Is there a gap in the truncated ν = 1/3 Haldane pseudopotential on a thin cylinder?

Spinless fermions fill an infinite row of Landau orbitals, at any filling, with H = Σ(nᵢnᵢ₊₂ + κqᵢ†qᵢ), qᵢ = cᵢ₊₁cᵢ₊₂ − λcᵢcᵢ₊₃, κ = 1 and λ = 3/2. Each nᵢnᵢ₊₂ is shared equally by the two four-site terms that contain it. In occupation numbers H = Σhᵢ, where hᵢ acts on 4 consecutive sites as (13/4)P₁ + (1/2)P₂ + (3/2)P₃ + (11/4)P₄ + (17/4)P₅, with orthogonal projectors on
P₁: 2|0110⟩ − 3|1001⟩
P₂: the span of |0101⟩, |1010⟩
P₃: the span of |0111⟩, |1110⟩
P₄: the span of |1011⟩, |1101⟩
P₅: |1111⟩
Bound Δ, the infimum of the positive spectrum over all finite defects and domain walls between zero-energy states.

All bounds are rounded outwards (lower ones down, upper ones up). The percentage width comes from the printed bounds.

The moves conserve the count N(1). Up to period 3, the repeating pattern on which no term acts is 0.

Upper bounds. H maps a finite defect in such patterns only to other shapes and positions of it, and any positive level among these is at least Δ. A search of hundreds of defects for low levels gave these examples:
- …000 11 000… and …000 1001 000… form a closed class, which stays in place. On it 4H = [[4,−6], [−6,9]]. Here there is 1 zero mode, and the next level is 13/4.
- …000 11000011 000…, …000 100100011 000…, …000 110001001 000…, …000 1001001001 000… and …000 1000110001 000… form a closed class, which stays in place. On it 4H = [[8,−6,−6,0,0], [−6,13,0,−6,0], [−6,0,13,−6,0], [0,−6,−6,27,−6], [0,0,0,−6,4]]. Here there is 1 zero mode, and the next level is at most 0.7703, a root of 16x³ − 208x² + 683x − 410.
- …000 1100011 000…, …000 10010011 000…, …000 11001001 000…, …000 10001101 000…, …000 10110001 000… and …000 100101001 000… form a closed class, which stays in place. On it 4H = [[8,−6,−6,0,0,0], [−6,22,0,−6,0,−6], [−6,0,22,0,−6,−6], [0,−6,0,17,0,0], [0,0,−6,0,17,0], [0,−6,−6,0,0,22]]. Here the lowest level is at most 0.6406, a root of 16x⁴ − 276x³ + 1540x² − 3099x + 1423.

On 5 sites, h₁+h₂ splits the strings on which it acts into connected classes:
00101 (and 1 more with this spectrum): 1/2
00110 01001 (and 1 more with this spectrum): [[4,−6], [−6,9]]/4, eigenvalues 0, 13/4
00111 (and 1 more with this spectrum): 3/2
01010 (and 1 more with this spectrum): 1
01011 (and 1 more with this spectrum): 13/4
01101 10011 (and 1 more with this spectrum): [[15,−6], [−6,9]]/4, characteristic polynomial 16x² − 96x + 99, eigenvalues (12 − 3√5)/4, (12 + 3√5)/4
01110: 3
01111 (and 1 more with this spectrum): 23/4
10111 (and 1 more with this spectrum): 17/4
11011: 11/2
11111: 17/2

On 7 sites, h₁+h₂+h₃+h₄ has these lowest classes:
0000101 (and 3 more with this spectrum): 1/2
0000111 (and 5 more with this spectrum): 3/2
0001010 (and 2 more with this spectrum): 1
0001101 0010011 (and 1 more with this spectrum): [[15,−6], [−6,9]]/4, characteristic polynomial 16x² − 96x + 99, eigenvalues (12 − 3√5)/4, (12 + 3√5)/4
0010110 0011001 0100101 (and 1 more with this spectrum): [[17,−6,0], [−6,13,−6], [0,−6,11]]/4, characteristic polynomial 64x³ − 656x² + 1916x − 1423, eigenvalues 1.13, 3.47, 5.64
0011010 0100110 0101001 (and 1 more with this spectrum): [[17,−6,0], [−6,13,−6], [0,−6,13]]/4, characteristic polynomial 64x³ − 688x² + 2156x − 1793, eigenvalues 1.32, 3.72, 5.71
0101010 (and 1 more with this spectrum): 2
0110001 1000110 1001001: [[2,0,−3], [0,2,−3], [−3,−3,9]]/2, eigenvalues 0, 1, 11/2
0110101 1001101 1010011 (and 1 more with this spectrum): [[19,−6,0], [−6,24,−6], [0,−6,11]]/4, characteristic polynomial 16x³ − 216x² + 857x − 984, eigenvalues 2.03, 4.11, 7.35

Lower bounds. Let εₘ be the least nonzero level of m consecutive terms with open ends. Terms more than 3 apart commute, so their products are ≥ 0, and ‖h‖ ≤ 17/4. Squaring the block and adding its translates, as Knabe did, then gives Δ ≥ (mεₘ − 3² × 17/4)/(m − 3), which no length below makes positive. More flexibly, a semidefinite program makes Σᵢⱼhᵢhⱼ/(m − |i − j|) − γΣhᵢ/m + Y⊗1 − 1⊗Y ≥ 0 on the block, where Y acts on the excited states of m − 1 terms, within each class of strings that they connect. Over all translates Y cancels and only distant products are missing, so H² ≥ γH and Δ ≥ γ.
m | largest matrix | εₘ ≥ | in the class of | unknowns in Y | γ | seconds
4 | 3 | 1/2 | 0000101 | 58 | fails (≈ −1.2) | 0.09
5 | 6 | 0.3540 | 01100011 | 138 | fails (≈ −1.2) | 0.1
6 | 6 | 0.3540 | 001100011 | 327 | fails (≈ −1.2) | 0.2
7 | 10 | 0.3540 | 0001100011 | 760 | 0.185 | 4
8 | 10 | 0.3540 | 00001100011 | 1756 | 0.185 | 10
9 | 20 | 0.3540 | 000001100011 | 4051 | 0.185 | 37

What mattered at m = 8. Each version of that inequality is limited by a worst block state (uncertified), whose products at distance 0, 1, … add up to about the best γ, in units of its energy. With Y = 0 it has 7, 24, ≈0, 19, 19, ≈0, 24, 7% of its energy on successive terms (averaged over degenerate states), whereas Y forces equal shares.
version | % of its energy in the leading parts of h | products by distance | γ
Y = 0 | P₁: 87, P₄: 13 | 3.183, −0.974, ≈0, −3.088, ≈0, ≈0, ≈0, ≈0 | none
no products beyond distance 3 | P₁: 100 | 3.250, ≈0, ≈0, −4.500 | none
full | P₁: 100 | 3.250, ≈0, ≈0, −3.242, ≈0, ≈0, 0.178, ≈0 | 0.185

So 0.185 ≤ Δ ≤ 0.6406, a width of 71% of the upper bound.